LiF¹⁰⁺ at a bond length of 0.36: a lower bound from the local energy of a Jastrow function, built term by term from a shortlist

Two electrons move around these fixed nuclei, with positions (x, y, z) in bohr:
  1: charge 9 at (0, 0, −0.013)
  2: charge 3 at (0, 0, 0.347)
E is the ground-state energy. In atomic units, without the constant repulsion between the nuclei, H = −∇²/2 + V, where ∇ acts on the coordinates of both electrons, u is the distance between them, and V is 1/u plus the sum over electrons and nuclei of −(charge)/(distance). Write Δ for ∇².
A variational calculation with many Gaussians gives −92.547, a little above E (computed). The task is to prove a lower bound without a basis set.

Terms that are alike share a coefficient, and are written as sums:
  Σ is over all the nuclei
  Σ_A is over nucleus 1
  Σ_B is over nucleus 2
  Σ_K is over the pair (1, 2), 0.36 apart
Inside a sum, a is an electron's distance from the first nucleus and b from the second. So |∇a| = 1 and Δa = 2/a, and c = ∇a·∇b is the cosine of the angle between the directions to the two nuclei. Also r² = x² + y² + z². A term for one electron stands for its sum over both.
Terms for both electrons depend on u and, inside a sum, on the electrons' distances a₁ and a₂ from the nucleus, on Hylleraas's coordinates s = a₁ + a₂ and t = a₁ − a₂, and on the scalar product h of their positions measured from it. In those terms p = a₁a₂, and c is instead h/p, the cosine of the angle between the electrons. Then
  |∇s|² = 2, |∇t|² = 2, |∇u|² = 2, |∇h|² = (s² + t²)/2, ∇s·∇t = 0, ∇s·∇u = s(1 − c)/u, ∇s·∇h = sc, ∇t·∇u = t(1 + c)/u, ∇t·∇h = −tc, ∇u·∇h = −u, Δs = 2s/p, Δt = −2t/p, Δu = 4/u, Δh = 0.
They may also use w = z/(0.02 + r²), with a subscript for the electron.

The local energy of φ = exp(−S) is
  W = Hφ/φ = V + ΔS/2 − |∇S|²/2.
For any state ψ, integration by parts gives ⟨ψ|H − W|ψ⟩ = ∫|∇ψ − ψ∇φ/φ|²/2 ≥ 0, so E ≥ inf W (Barta's inequality). Here S must be finite inside the region. It may have cusps, but no kink across a surface, which would add a delta function to W. W is concave in the coefficients of S, so optimizing them is a convex problem with one constraint for each configuration, and only a few constraints are active. Adding a multiple of f to S changes W at the rate Δf/2 − ∇S·∇f. It can raise the best bound by at most its coefficient times the sum of these rates, weighted by the active constraints' Lagrange multipliers. Limits are for ε → 0⁺. Where W diverges, the constraint is that its leading coefficient is not negative, and the rates are those of that coefficient. The rates use the printed coefficients. Multipliers and optimized values are only computed. The multipliers add up to 1, apart from those where W diverges, and negligible ones are left out. “Proved” means that W ≥ the bound was verified for all configurations by interval arithmetic on boxes, with 1/r as a coordinate far away, and with each pole bounded through its coefficient. In six dimensions that is costly, so only the last S is proved. To keep it affordable, the optimization holds the coefficient of each pole at a nucleus above 0.108, and that of 1/u above 0.15. The proved bound is rounded down, and the gaps and the final percentage come from the printed energies.

Start with S = α Σ_A(a) + β Σ_B(a), a product of orbitals on all the nuclei. W's poles at the nuclei must not be negative, so α ≥ 9 and β ≥ 3. But far away all the ∇a are parallel, so |∇S|² tends to at least 288, and the best bound is only −144. S needs each cusp only near its own nucleus.

The first new term comes from a scan of logarithms and reciprocals of sums over the nuclei, with constants sized from the charges and the variational calculation. Every candidate in turn is added, with all the coefficients roughly optimized, and one is picked by how much of the gap to the computed E it closes, with a penalty for its length. The other candidates shown are sampled afterwards, favouring those that gain, but leaving out any that beat it or nearly tie.

Round 1. About 70 candidates are tried for a term γf, including these:
  f = ln(Σ(exp(−8a))), for which, with m for the sum, ∇m = Σ((−8 exp(−8a))∇a), Δm = Σ((64 − 16/a) exp(−8a)) and Δf = Δm/m − |∇m|²/m².
  f = ln(5 Σ_A(exp(−5a)) + Σ_B(exp(−5a))).
  f = ln(1.5 Σ_A(exp(−20a)) + Σ_B(exp(−20a))).
  f = ln(1.5 Σ_A(exp(−8a)) + Σ_B(exp(−8a))).
With all the coefficients optimized again:
  f | best γ | bound
  ln(Σ(exp(−8a))) | −0.39 | −98
  ln(5 Σ_A(exp(−5a)) + Σ_B(exp(−5a))) | −1.2 | −97
  ln(1.5 Σ_A(exp(−20a)) + Σ_B(exp(−20a))) | −0.11 | −106
  ln(1.5 Σ_A(exp(−8a)) + Σ_B(exp(−8a))) | −0.39 | −98
Keep ln(5 Σ_A(exp(−5a)) + Σ_B(exp(−5a))), so that S = α Σ_A(a) + β Σ_B(a) + γ ln(5 Σ_A(exp(−5a)) + Σ_B(exp(−5a))).
Refined further, the optimum has γ ≈ −1.18, β ≈ 0.107 and α ≈ 3.41, and before rounding gives inf W ≈ −97 (computed), which leaves a gap of 4.5 to the computed E.
At the optimum, the active constraints are:
  (1) electron 1 at (−0.22, 0, 0.09), 0.24 from nucleus 1; electron 2 at (0.22, 0, 0.09), 0.24 from nucleus 1; u ≈ 0.44: multiplier 1
  (2) electron 1 at (ε, 0, −0.013), on nucleus 1; electron 2 at (0.01, 0, 0.57), 0.22 from nucleus 2; u ≈ 0.58: εW → α − 4.84γ − 9 (to three digits), multiplier 9.4

Later terms often gain nothing until others are there, so a larger search, which is not shown, first makes a shortlist. From about 260 simple terms, sized in the same way, it adds many to S, picking each to reduce the mean square of W's shortfall below a goal near the computed E. It then drops the least useful of them until nine are left, and repeats the adding and dropping twice more.
The later rounds go back to the S of round 1, and only decide in what order to add these terms, and when to stop. Each optimizes roughly with every unused one, then fully with the three that look best, and keeps the best of those. Their pairs are tried too, and the best pair is kept instead if it does clearly better and none of the three gains much alone. Only then are the pairs shown, without near-ties. A few other terms are drawn at random for comparison. They are never kept, and are left out if they nearly tie with the best of the three, or beat it.

Round 2. The shortlist has nine candidates for a term δf, and these look best:
  f = u, Δf = 4/u.
  f = Σ_K(b/(0.03 + a)), Δf = Σ_K(2/(b(0.03 + a)) − 2b/(a(0.03 + a)²) − 2c/(0.03 + a)² + 2b/(0.03 + a)³).
  f = Σ_A(u²/(0.3 + s)²), Δf = Σ_A(12/(0.3 + s)² − 8s(1 − c)/(0.3 + s)³ − 4su²/(p(0.3 + s)³) + 12u²/(0.3 + s)⁴).
Others, for comparison:
  f = Σ(h/(0.3 + s)³), Δf = Σ(−6hs/(p(0.3 + s)⁴) − 6sc/(0.3 + s)⁴ + 24h/(0.3 + s)⁵).
  f = Σ_B(ln(0.03 + a)), Δf = Σ_B(2/(a(0.03 + a)) − 1/(0.03 + a)²).
  f = Σ_A(u/(0.1 + s)), Δf = Σ_A(4/(u(0.1 + s)) − 2s(1 − c)/(u(0.1 + s)²) − 2su/(p(0.1 + s)²) + 4u/(0.1 + s)³).
With all the coefficients optimized again:
  f | rates at (1), (2) | weighted sum | best δ | bound
  u | −12, 0 | −12 | −0.099 | −95.8
  Σ_K(b/(0.03 + a)) | 68, −400 | −3700 | −0.00061 | −95.9
  Σ_A(u²/(0.3 + s)²) | −10, −0.99 | −19 | −0.079 | −96.2
  Σ(h/(0.3 + s)³) | 9.9, 0 | 9.9 | 0.091 | −96.2
  Σ_B(ln(0.03 + a)) | −8.0, 0 | −8 | −0.026 | −96.8
  Σ_A(u/(0.1 + s)) | −9.4, −1.2 | −21 | −0.043 | −96.6
Keep u, so that S = α Σ_A(a) + β Σ_B(a) + γ ln(5 Σ_A(exp(−5a)) + Σ_B(exp(−5a))) + δu.
Refined further, the optimum has δ ≈ −0.101, γ ≈ −1.13, β ≈ 0.127 and α ≈ 3.63, and before rounding gives inf W ≈ −95.8 (computed), which leaves a gap of 3.3.
At the optimum, the active constraints are:
  (1) electron 1 at (0.11, 0, 0.05), 0.13 from nucleus 1; electron 2 at (0.48, 0, 0.26), 0.49 from nucleus 2; u ≈ 0.43: multiplier 0.69
  (2) electron 1 at (−0.2, 0, 0.11), 0.23 from nucleus 1; electron 2 at (0.2, 0, 0.11), 0.23 from nucleus 1; u ≈ 0.40: multiplier 0.31
  (3) electron 1 at (ε, 0, −0.013), on nucleus 1; electron 2 at (0.39, 0, −0.19), 0.43 from nucleus 1; u ≈ 0.43: εW → α − 4.84γ − 9 (to three digits), multiplier 8.5

Round 3. The shortlist has eight candidates for a term ηf, and these look best:
  f = Σ_K(b/(0.03 + a)).
  f = Σ_A(h/(0.1 + s)), Δf = Σ_A(−2hs/(p(0.1 + s)²) − 2sc/(0.1 + s)² + 4h/(0.1 + s)³).
  f = Σ_A(t²/(0.2 + u)²), Δf = Σ_A(4/(0.2 + u)² − 4t²/(p(0.2 + u)²) − 8t²(2 + c)/(u(0.2 + u)³) + 12t²/(0.2 + u)⁴).
Others, for comparison:
  f = Σ_A(1/(0.1 + s)), Δf = Σ_A(4/(0.1 + s)³ − 2s/(p(0.1 + s)²)).
  f = Σ_A(h²/(0.1 + s)⁴), Δf = Σ_A((s² + t²)/(0.1 + s)⁴ − 8h²s/(p(0.1 + s)⁵) − 16hsc/(0.1 + s)⁵ + 40h²/(0.1 + s)⁶).
  f = Σ_K(ln(a + b)), Δf = Σ_K(2/(a(a + b)) + 2/(b(a + b)) − 2(1 + c)/(a + b)²).
With all the coefficients optimized again:
  f | rates at (1), (2), (3) | weighted sum | best η | bound
  Σ_K(b/(0.03 + a)) | 130, 77, −400 | −3300 | −0.00023 | −95.3
  Σ_A(h/(0.1 + s)) | −7.6, 3.5, 0 | −4.2 | −0.38 | −94.8
  Σ_A(t²/(0.2 + u)²) | −22, 5.6, −2.2 | −32 | −0.037 | −95.5
  Σ_A(1/(0.1 + s)) | 18, 38, −3.6 | −6.4 | no gain (meaning under about 1% of what is left to gain)
  Σ_A(h²/(0.1 + s)⁴) | −1.8, 0.056, 0 | −1.2 | −0.40 | −95.6
  Σ_K(ln(a + b)) | −11, −19, 2.8 | 10 | 0.045 | −95.6
Keep Σ_A(h/(0.1 + s)), so that S = α Σ_A(a) + β Σ_B(a) + γ ln(5 Σ_A(exp(−5a)) + Σ_B(exp(−5a))) + δu + η Σ_A(h/(0.1 + s)).
Refined further, the optimum has η ≈ −0.387, δ ≈ −0.36, γ ≈ −1.12, β ≈ 0.148 and α ≈ 3.7, and before rounding gives inf W ≈ −94.8 (computed), which leaves a gap of 2.3.
At the optimum, the active constraints are:
  (1) electron 1 at (0.13, 0, 0.07), 0.15 from nucleus 1; electron 2 at (0.3, 0, 0.19), 0.34 from nucleus 2; u ≈ 0.21: multiplier 0.52
  (2) electron 1 at (−0.08, 0, −0.06), 0.093 from nucleus 1; electron 2 at (0.19, 0, 0.12), 0.23 from nucleus 1; u ≈ 0.32: multiplier 0.48
  (3) electron 1 at (ε, 0, −0.013), on nucleus 1; electron 2 at (0.01, 0, 0.57), 0.22 from nucleus 2; u ≈ 0.58: εW → α − 4.84γ − 9 (to three digits), multiplier 5.3

Round 4. The shortlist has seven candidates for a term ζf, and these look best:
  f = Σ_A(t²/(0.2 + u)²).
  f = Σ_B(1/(0.05 + a²)), Δf = Σ_B(8a²/(0.05 + a²)³ − 6/(0.05 + a²)²).
  f = Σ_A(u²/(0.3 + s)²).
Others, for comparison:
  f = 1/(1/200 + r²), Δf = 8r²/(1/200 + r²)³ − 6/(1/200 + r²)².
  f = Σ_A(t²/(0.5 + s + u)), Δf = Σ_A(4/(0.5 + s + u) − 4t²/(p(0.5 + s + u)) − 4t²(2 + c)/(u(0.5 + s + u)²) − 2st²/(p(0.5 + s + u)²) + 4st²(1 − c)/(u(0.5 + s + u)³) + 8t²/(0.5 + s + u)³).
  f = ln(0.03 Σ_A(exp(−12a)) + Σ_B(exp(−12a))).
  f = Σ(ln(0.1 + s)), Δf = Σ(2s/(p(0.1 + s)) − 2/(0.1 + s)²).
With all the coefficients optimized again:
  f | rates at (1), (2), (3) | weighted sum | best ζ | bound
  Σ_A(t²/(0.2 + u)²) | −24, 6.1, −1.9 | −20 | −0.038 | −94.50
  Σ_B(1/(0.05 + a²)) | 80, 130, 0 | 100 | 0.0032 | −94.55
  Σ_A(u²/(0.3 + s)²) | 11, −18, −0.99 | −8.2 | −0.17 | −94.44
  1/(1/200 + r²) | 4400, 8000, 0 | 6100 | 0.000032 | −94.61
  Σ_A(t²/(0.5 + s + u)) | 0.021, 0.67, −0.82 | −4.0 | no gain
  ln(0.03 Σ_A(exp(−12a)) + Σ_B(exp(−12a))) | 14, 9.2, −8.3 | −32 | −0.0072 | −94.63
  Σ(ln(0.1 + s)) | −15, −15, 1.5 | −7.1 | no gain
Keep Σ_A(u²/(0.3 + s)²), so that S = α Σ_A(a) + β Σ_B(a) + γ ln(5 Σ_A(exp(−5a)) + Σ_B(exp(−5a))) + δu + η Σ_A(h/(0.1 + s)) + ζ Σ_A(u²/(0.3 + s)²).
Refined further, the optimum has ζ ≈ −0.175, η ≈ −0.757, δ ≈ −0.376, γ ≈ −1.08, β ≈ 0.179 and α ≈ 3.87, and before rounding gives inf W ≈ −94.44 (computed), which leaves a gap of 1.9.
At the optimum, the active constraints are:
  (1) electron 1 at (0.11, 0, 0.04), 0.12 from nucleus 1; electron 2 at (0.24, 0, 0.14), 0.28 from nucleus 1; u ≈ 0.16: multiplier 0.51
  (2) electron 1 at (0.11, 0, −0.06), 0.12 from nucleus 1; electron 2 at (−0.21, 0, 0.13), 0.25 from nucleus 1; u ≈ 0.37: multiplier 0.41
  (3) electron 1 at (0.18, 0, 0.04), 0.19 from nucleus 1; electron 2 at (−1/ε, 0, −0.2/ε), far away: multiplier 0.05
  (4) electron 1 at (0, 0, −0.13), 0.12 from nucleus 1; electron 2 at (0, 0, 0.49), 0.14 from nucleus 2; u ≈ 0.62: multiplier 0.03
  (5) electron 1 at (ε, 0, −0.013), on nucleus 1; electron 2 at (0.8/ε, 0, 0.6/ε), far away: εW → α − 4.84γ − 9 (to three digits), multiplier 5.9

Round 5. The shortlist has six candidates for a term κf, and these look best:
  f = Σ_A(t²/(0.2 + u)²).
  f = Σ_K(b/(0.03 + a)).
  f = Σ_B(1/(0.05 + a²)).
Others, for comparison:
  f = z/(0.02 + r²), Δf = 8r²z/(0.02 + r²)³ − 10z/(0.02 + r²)².
  f = Σ_A(u³/(0.1 + s)³), Δf = Σ_A(24u/(0.1 + s)³ − 18su(1 − c)/(0.1 + s)⁴ − 6su³/(p(0.1 + s)⁴) + 24u³/(0.1 + s)⁵).
  f = Σ_A(u²/(0.5 + s)²), Δf = Σ_A(12/(0.5 + s)² − 8s(1 − c)/(0.5 + s)³ − 4su²/(p(0.5 + s)³) + 12u²/(0.5 + s)⁴).
  f = Σ_A(t²/((0.2 + s)(0.2 + u))).
With all the coefficients optimized again:
  f | rates at (1), (2), (3), (4), (5) | weighted sum | best κ | bound
  Σ_A(t²/(0.2 + u)²) | −26, 6.5, 0, 6.1, 0 | −10 | −0.032 | −94.199
  Σ_K(b/(0.03 + a)) | 150, 120, 59, 71, −400 | −2200 | −0.00019 | −94.205
  Σ_B(1/(0.05 + a²)) | 53, 150, 61, 270, 0 | 100 | 0.0028 | −94.253
  z/(0.02 + r²) | −144, 147, −24.5, 344, 0 | −4.1 | no gain
  Σ_A(u³/(0.1 + s)³) | 18, −34, 0, −27, 0 | −5.6 | −0.045 | −94.304
  Σ_A(u²/(0.5 + s)²) | 8.2, −10, 0, −11, 0 | −0.25 | no gain
  Σ_A(t²/((0.2 + s)(0.2 + u))) | −5.3, 5.8, 0, 4.1, 0 | −0.20 | no gain
Keep Σ_A(t²/(0.2 + u)²), so that S = α Σ_A(a) + β Σ_B(a) + γ ln(5 Σ_A(exp(−5a)) + Σ_B(exp(−5a))) + δu + η Σ_A(h/(0.1 + s)) + ζ Σ_A(u²/(0.3 + s)²) + κ Σ_A(t²/(0.2 + u)²).
Refined further, the optimum has κ ≈ −0.0323, ζ ≈ −0.189, η ≈ −0.732, δ ≈ −0.382, γ ≈ −1.09, β ≈ 0.189 and α ≈ 3.85, and before rounding gives inf W ≈ −94.2 (computed), which leaves a gap of 1.7.
At the optimum, the active constraints are:
  (1) electron 1 at (0.126, 0, 0.003), 0.13 from nucleus 1; electron 2 at (0.191, 0, 0.141), 0.25 from nucleus 1; u ≈ 0.15: multiplier 0.52
  (2) electron 1 at (0.15, 0, −0.03), 0.15 from nucleus 1; electron 2 at (−0.21, 0, 0.11), 0.24 from nucleus 1; u ≈ 0.39: multiplier 0.41
  (3) electron 1 at (0, 0, −0.14), 0.13 from nucleus 1; electron 2 at (0, 0, 0.51), 0.16 from nucleus 2; u ≈ 0.65: multiplier 0.04
  (4) electron 1 at (−0.056, 0, −0.043), 0.064 from nucleus 1; electron 2 at (0.056, 0, −0.043), 0.064 from nucleus 1; u ≈ 0.11: multiplier 0.02
  (5) electron 1 at (0.18, 0, 0.04), 0.19 from nucleus 1; electron 2 at (−1/ε, 0, −0.2/ε), far away: multiplier 0.01
  (6) electron 1 at (ε, 0, −0.013), on nucleus 1; electron 2 at (0.8/ε, 0, 0.6/ε), far away: εW → α − 4.84γ − 9 (to three digits), multiplier 5.6

Round 6. The shortlist has five candidates for a term νf, and these look best:
  f = Σ_K(b/(0.03 + a)).
  f = Σ_A(t²/(0.3 + s)³), Δf = Σ_A(4/(0.3 + s)³ − 4t²/(p(0.3 + s)³) − 6st²/(p(0.3 + s)⁴) + 24t²/(0.3 + s)⁵).
  f = Σ_B(1/(0.05 + a²)).
Others, for comparison:
  f = Σ_A(t²/(0.1 + s + u)), Δf = Σ_A(4/(0.1 + s + u) − 4t²/(p(0.1 + s + u)) − 4t²(2 + c)/(u(0.1 + s + u)²) − 2st²/(p(0.1 + s + u)²) + 4st²(1 − c)/(u(0.1 + s + u)³) + 8t²/(0.1 + s + u)³).
  f = ln(Σ(1/(0.05 + a))), for which, with m for the sum, ∇m = Σ((−1/(0.05 + a)²)∇a), Δm = Σ(2/(0.05 + a)³ − 2/(a(0.05 + a)²)) and Δf = Δm/m − |∇m|²/m².
With all the coefficients optimized again:
  f | rates at (1), (2), (3), (4), (5), (6) | weighted sum | best ν | bound
  Σ_K(b/(0.03 + a)) | 140, 110, 66, 150, 59, −400 | −2100 | −0.00023 | −93.98
  Σ_A(t²/(0.3 + s)³) | 6.9, 6.3, 4.7, 26, 0, 0 | 6.9 | 0.027 | −94.04
  Σ_B(1/(0.05 + a²)) | 70, 140, 340, 210, 61, 0 | 110 | 0.0032 | −93.99
  Σ_A(t²/(0.1 + s + u)) | 1.4, 2.2, 0.71, 5.9, 2.8, −1.3 | −5.5 | no gain
  ln(Σ(1/(0.05 + a))) | 32, 35, 47, −20, 20, −18 | −68 | −0.0044 | −94.06
Keep Σ_K(b/(0.03 + a)), so that S = α Σ_A(a) + β Σ_B(a) + γ ln(5 Σ_A(exp(−5a)) + Σ_B(exp(−5a))) + δu + η Σ_A(h/(0.1 + s)) + ζ Σ_A(u²/(0.3 + s)²) + κ Σ_A(t²/(0.2 + u)²) + ν Σ_K(b/(0.03 + a)).
Refined further, the optimum has ν ≈ −0.000235, κ ≈ −0.0374, ζ ≈ −0.0964, η ≈ −0.429, δ ≈ −0.325, γ ≈ −1.07, β ≈ 0.177 and α ≈ 3.83, and before rounding gives inf W ≈ −93.98 (computed), which leaves a gap of 1.4.
At the optimum, the active constraints are:
  (1) electron 1 at (0.097, 0, −0.031), 0.099 from nucleus 1; electron 2 at (0.18, 0, 0.144), 0.24 from nucleus 1; u ≈ 0.19: multiplier 0.582
  (2) electron 1 at (−0.02, 0, −0.08), 0.070 from nucleus 1; electron 2 at (0.12, 0, 0.1), 0.16 from nucleus 1; u ≈ 0.23: multiplier 0.41
  (3) electron 1 at (−0.06, 0, −0.03), 0.062 from nucleus 1; electron 2 at (0.06, 0, −0.03), 0.062 from nucleus 1; u ≈ 0.12: multiplier 0.008
  (4) electron 1 at (ε, 0, −0.013), on nucleus 1; electron 2 at (0.8/ε, 0, 0.6/ε), far away: εW → α − 4.84γ − 400ν − 9 (to three digits), multiplier 0.38
  (5) electron 1 at (ε, 0, 0.347), on nucleus 2; electron 2 at (0.13, 0, 0.06), 0.15 from nucleus 1; u ≈ 0.32: εW → β − 2.74γ + 2.56ν − 3 (to three digits), multiplier 0.13

Round 7. The shortlist has four candidates for a term τf, and these look best:
  f = z/(0.05 + r²)², Δf = 24r²z/(0.05 + r²)⁴ − 20z/(0.05 + r²)³.
  f = Σ_A(t²/(0.3 + s)³).
  f = Σ_B(1/(0.05 + a²)).
Others, for comparison:
  f = ln(30 Σ_A(exp(−12a)) + Σ_B(exp(−12a))).
  f = Σ_A(t²/(0.5 + s)³), Δf = Σ_A(4/(0.5 + s)³ − 4t²/(p(0.5 + s)³) − 6st²/(p(0.5 + s)⁴) + 24t²/(0.5 + s)⁵).
With all the coefficients optimized again:
  f | rates at (1), (2), (3), (4), (5) | weighted sum | best τ | bound
  z/(0.05 + r²)² | 1200, 4000, 4400, 0, 0 | 2400 | 0.00023 | −93.68
  Σ_A(t²/(0.3 + s)³) | 5.9, 5.7, 26, 0, 0 | 6.0 | 0.060 | −93.74
  Σ_B(1/(0.05 + a²)) | 76, 46, 160, 0, 0 | 64 | 0.0031 | −93.84
  ln(30 Σ_A(exp(−12a)) + Σ_B(exp(−12a))) | 35.9, −37.4, −173, −12.0, −8.58 | −1.5 | no gain
  Σ_A(t²/(0.5 + s)³) | 2.1, 1.9, 8.2, 0, 0 | 2.1 | 0.15 | −93.75
Keep z/(0.05 + r²)², so that S = α Σ_A(a) + β Σ_B(a) + γ ln(5 Σ_A(exp(−5a)) + Σ_B(exp(−5a))) + δu + η Σ_A(h/(0.1 + s)) + ζ Σ_A(u²/(0.3 + s)²) + κ Σ_A(t²/(0.2 + u)²) + ν Σ_K(b/(0.03 + a)) + τz/(0.05 + r²)².
Refined further, the optimum has τ ≈ 0.000236, ν ≈ −0.000454, κ ≈ −0.0514, ζ ≈ 0, η ≈ −0.177, δ ≈ −0.319, γ ≈ −1.06, β ≈ 0.28 and α ≈ 3.81, and before rounding gives inf W ≈ −93.68 (computed), which leaves a gap of 1.1.
At the optimum, the active constraints are:
  (1) electron 1 at (0.126, 0.001, −0.024), 0.13 from nucleus 1; electron 2 at (0.294, 0, 0.175), 0.34 from nucleus 2; u ≈ 0.26: multiplier 0.45
  (2) electron 1 at (−0.081, 0, −0.003), 0.082 from nucleus 1; electron 2 at (0.082, 0, −0.002), 0.083 from nucleus 1; u ≈ 0.16: multiplier 0.44
  (3) electron 1 at (0.09, 0, 0.04), 0.10 from nucleus 1; electron 2 at (0.02, 0, 0.5), 0.15 from nucleus 2; u ≈ 0.47: multiplier 0.1
  (4) electron 1 at (0, 0, −0.033), 0.020 from nucleus 1; electron 2 at (0, 0, −1/ε), far away: multiplier 0.01
  (5) electron 1 at (ε, 0, −0.013), on nucleus 1; electron 2 at (0.8/ε, 0, 0.6/ε), far away: εW → α − 4.84γ − 400ν − 9 (to three digits), multiplier 0.41

Round 8. The shortlist has three candidates for a term ξf:
  f = Σ_A(t²/(0.3 + s)³).
  f = Σ_B(1/(0.05 + a²)).
  f = ln(2 Σ_A(exp(−8a)) + Σ_B(exp(−8a))).
Others, for comparison:
  f = Σ_A(ln(0.1 + a)), Δf = Σ_A(2/(a(0.1 + a)) − 1/(0.1 + a)²).
  f = Σ_A(t²/(0.1 + s + u)).
  f = Σ(u²/(0.1 + s)²), Δf = Σ(12/(0.1 + s)² − 8s(1 − c)/(0.1 + s)³ − 4su²/(p(0.1 + s)³) + 12u²/(0.1 + s)⁴).
With all the coefficients optimized again:
  f | rates at (1), (2), (3), (4), (5) | weighted sum | best ξ | bound
  Σ_A(t²/(0.3 + s)³) | 5.3, 20, 1.8, 0, 0 | 11 | 0.043 | −93.39
  Σ_B(1/(0.05 + a²)) | 190, 51, 130, 190, 0 | 120 | 0.0024 | −93.49
  ln(2 Σ_A(exp(−8a)) + Σ_B(exp(−8a))) | 54.7, −48.9, 20.9, −241, −7.78 | −0.41 | no gain
  Σ_A(ln(0.1 + a)) | −30, 8.5, −21, 300, 10 | −4.8 | −0.015 | −93.63
  Σ_A(t²/(0.1 + s + u)) | −0.25, 4.7, −3.1, −58, −1.2 | 0.57 | 0.060 | −93.66
  Σ(u²/(0.1 + s)²) | 28, −52, −0.93, 0, 0 | −10 | −0.024 | −93.51
Keep Σ_A(t²/(0.3 + s)³), so that S = α Σ_A(a) + β Σ_B(a) + γ ln(5 Σ_A(exp(−5a)) + Σ_B(exp(−5a))) + δu + η Σ_A(h/(0.1 + s)) + ζ Σ_A(u²/(0.3 + s)²) + κ Σ_A(t²/(0.2 + u)²) + ν Σ_K(b/(0.03 + a)) + τz/(0.05 + r²)² + ξ Σ_A(t²/(0.3 + s)³).
Refined further, the optimum has ξ ≈ 0.0433, τ ≈ 0.000315, ν ≈ −0.000585, κ ≈ −0.0482, ζ ≈ −0.114, η ≈ −0.49, δ ≈ −0.347, γ ≈ −1.06, β ≈ 0.298 and α ≈ 3.88, and before rounding gives inf W ≈ −93.39 (computed), which leaves a gap of 0.84.
At the optimum, the active constraints are:
  (1) electron 1 at (0.06, 0.09, 0.02), 0.11 from nucleus 1; electron 2 at (0.22, 0, 0.07), 0.24 from nucleus 1; u ≈ 0.19: multiplier 0.49
  (2) electron 1 at (−0.027, 0, −0.031), 0.032 from nucleus 1; electron 2 at (0.109, 0, 0.051), 0.13 from nucleus 1; u ≈ 0.16: multiplier 0.19
  (3) electron 1 at (0.16, 0, −0.05), 0.16 from nucleus 1; electron 2 at (0.24, 0, 0.11), 0.27 from nucleus 1; u ≈ 0.18: multiplier 0.13
  (4) electron 1 at (0, 0, −0.17), 0.16 from nucleus 1; electron 2 at (0, 0, 0.51), 0.16 from nucleus 2; u ≈ 0.68: multiplier 0.1
  (5) electron 1 at (−0.1, 0, 0.03), 0.11 from nucleus 1; electron 2 at (0.1, 0, 0.03), 0.11 from nucleus 1; u ≈ 0.20: multiplier 0.08
  (6) electron 1 at (0.11, 0, 0.03), 0.12 from nucleus 1; electron 2 at (0.01, 0, 0.5), 0.15 from nucleus 2; u ≈ 0.48: multiplier 0.01

Round 9. The shortlist has two candidates for a term θf:
  f = ln(2 Σ_A(exp(−8a)) + Σ_B(exp(−8a))).
  f = Σ_B(1/(0.05 + a²)).
Others, for comparison:
  f = ln(Σ(exp(−20a))), for which, with m for the sum, ∇m = Σ((−20 exp(−20a))∇a), Δm = Σ((400 − 40/a) exp(−20a)) and Δf = Δm/m − |∇m|²/m².
  f = ln(Σ(1/(0.1 + a²))), for which, with m for the sum, ∇m = Σ((−2a/(0.1 + a²)²)∇a), Δm = Σ(8a²/(0.1 + a²)³ − 6/(0.1 + a²)²) and Δf = Δm/m − |∇m|²/m².
  f = Σ_A(t²/(0.1 + s)³), Δf = Σ_A(4/(0.1 + s)³ − 4t²/(p(0.1 + s)³) − 6st²/(p(0.1 + s)⁴) + 24t²/(0.1 + s)⁵).
With all the coefficients optimized again:
  f | rates at (1), (2), (3), (4), (5), (6) | weighted sum | best θ | bound
  ln(2 Σ_A(exp(−8a)) + Σ_B(exp(−8a))) | 38, −160, 65, 52, −4.5, 30 | 1.8 | 0.080 | −93.31
  Σ_B(1/(0.05 + a²)) | 81, 76, 170, 330, −40, 190 | 110 | 0.0026 | −93.21
  ln(Σ(exp(−20a))) | 104, −420, 187, 120, −19.4, 63.0 | 6.5 | no gain
  ln(Σ(1/(0.1 + a²))) | 3.7, −19, 17, 15, −15, 1.2 | 0.73 | no gain
  Σ_A(t²/(0.1 + s)³) | 26, −160, 17, 14, 62, 13 | −9.0 | −0.0042 | −93.36
Keep Σ_B(1/(0.05 + a²)), so that S = α Σ_A(a) + β Σ_B(a) + γ ln(5 Σ_A(exp(−5a)) + Σ_B(exp(−5a))) + δu + η Σ_A(h/(0.1 + s)) + ζ Σ_A(u²/(0.3 + s)²) + κ Σ_A(t²/(0.2 + u)²) + ν Σ_K(b/(0.03 + a)) + τz/(0.05 + r²)² + ξ Σ_A(t²/(0.3 + s)³) + θ Σ_B(1/(0.05 + a²)).
Refined further, the optimum has θ ≈ 0.00263, ξ ≈ 0.05, τ ≈ 0.000217, ν ≈ −0.000672, κ ≈ −0.0449, ζ ≈ −0.136, η ≈ −0.525, δ ≈ −0.338, γ ≈ −1.09, β ≈ 0.311 and α ≈ 3.74, and before rounding gives inf W ≈ −93.21 (computed), which leaves a gap of 0.66.
At the optimum, the active constraints with the largest multipliers are:
  (1) electron 1 at (0.13, 0, −0.07), 0.14 from nucleus 1; electron 2 at (0.24, 0, 0.1), 0.27 from nucleus 1; u ≈ 0.20: multiplier 0.32
  (2) electron 1 at (−0.004, 0, −0.049), 0.036 from nucleus 1; electron 2 at (0.041, 0, 0.107), 0.13 from nucleus 1; u ≈ 0.16: multiplier 0.23
  (3) electron 1 at (0.046, 0.069, 0.05), 0.10 from nucleus 1; electron 2 at (0.239, 0, 0.056), 0.25 from nucleus 1; u ≈ 0.21: multiplier 0.19
  (4) electron 1 at (0.083, 0, 0.065), 0.11 from nucleus 1; electron 2 at (0.198, 0, −0.075), 0.21 from nucleus 1; u ≈ 0.18: multiplier 0.12

Round 10. The shortlist has one candidate for a term ωf:
  f = ln(2 Σ_A(exp(−8a)) + Σ_B(exp(−8a))).
Others, for comparison:
  f = ln(0.1 Σ_A(exp(−12a)) + Σ_B(exp(−12a))).
  f = (w₁ − w₂)²/(0.3 + u).
  f = Σ_A(√(0.05 + a²)), Δf = Σ_A(3/√(0.05 + a²) − a²/((0.05 + a²)√(0.05 + a²))).
With all the coefficients optimized again:
  f | best ω | bound
  ln(2 Σ_A(exp(−8a)) + Σ_B(exp(−8a))) | 0.073 | −93.09
  ln(0.1 Σ_A(exp(−12a)) + Σ_B(exp(−12a))) | no gain
  (w₁ − w₂)²/(0.3 + u) | −0.000024 | −93.13
  Σ_A(√(0.05 + a²)) | no gain
Keep ln(2 Σ_A(exp(−8a)) + Σ_B(exp(−8a))), so that S = α Σ_A(a) + β Σ_B(a) + γ ln(5 Σ_A(exp(−5a)) + Σ_B(exp(−5a))) + δu + η Σ_A(h/(0.1 + s)) + ζ Σ_A(u²/(0.3 + s)²) + κ Σ_A(t²/(0.2 + u)²) + ν Σ_K(b/(0.03 + a)) + τz/(0.05 + r²)² + ξ Σ_A(t²/(0.3 + s)³) + θ Σ_B(1/(0.05 + a²)) + ω ln(2 Σ_A(exp(−8a)) + Σ_B(exp(−8a))).
Refined further, the optimum has ω ≈ 0.0719, θ ≈ 0.00261, ξ ≈ 0.0488, τ ≈ 0.000212, ν ≈ −0.000558, κ ≈ −0.0454, ζ ≈ −0.132, η ≈ −0.525, δ ≈ −0.341, γ ≈ −1.29, β ≈ 0.286 and α ≈ 3.34, and before rounding gives inf W ≈ −93.09 (computed), which leaves a gap of 0.54.

With the coefficients rounded one at a time, optimizing the rest again, and with room left for the interval arithmetic,
  S = 3.311 Σ_A(a) + 0.284 Σ_B(a) − 1.29 ln(5 Σ_A(exp(−5a)) + Σ_B(exp(−5a))) − 0.33u − 0.5 Σ_A(h/(0.1 + s)) − 0.13 Σ_A(u²/(0.3 + s)²) − 0.047 Σ_A(t²/(0.2 + u)²) − 0.0006 Σ_K(b/(0.03 + a)) + 0.0002z/(0.05 + r²)² + 0.05 Σ_A(t²/(0.3 + s)³) + 0.0027 Σ_B(1/(0.05 + a²)) + 0.07 ln(2 Σ_A(exp(−8a)) + Σ_B(exp(−8a)))
is proved to give E ≥ −93.2. Less room was tried first, but a trial run of the proof failed or looked too costly. Without the electrons' repulsion the energy would be −98.00 (computed), so the bound recovers about 88% of what the repulsion adds.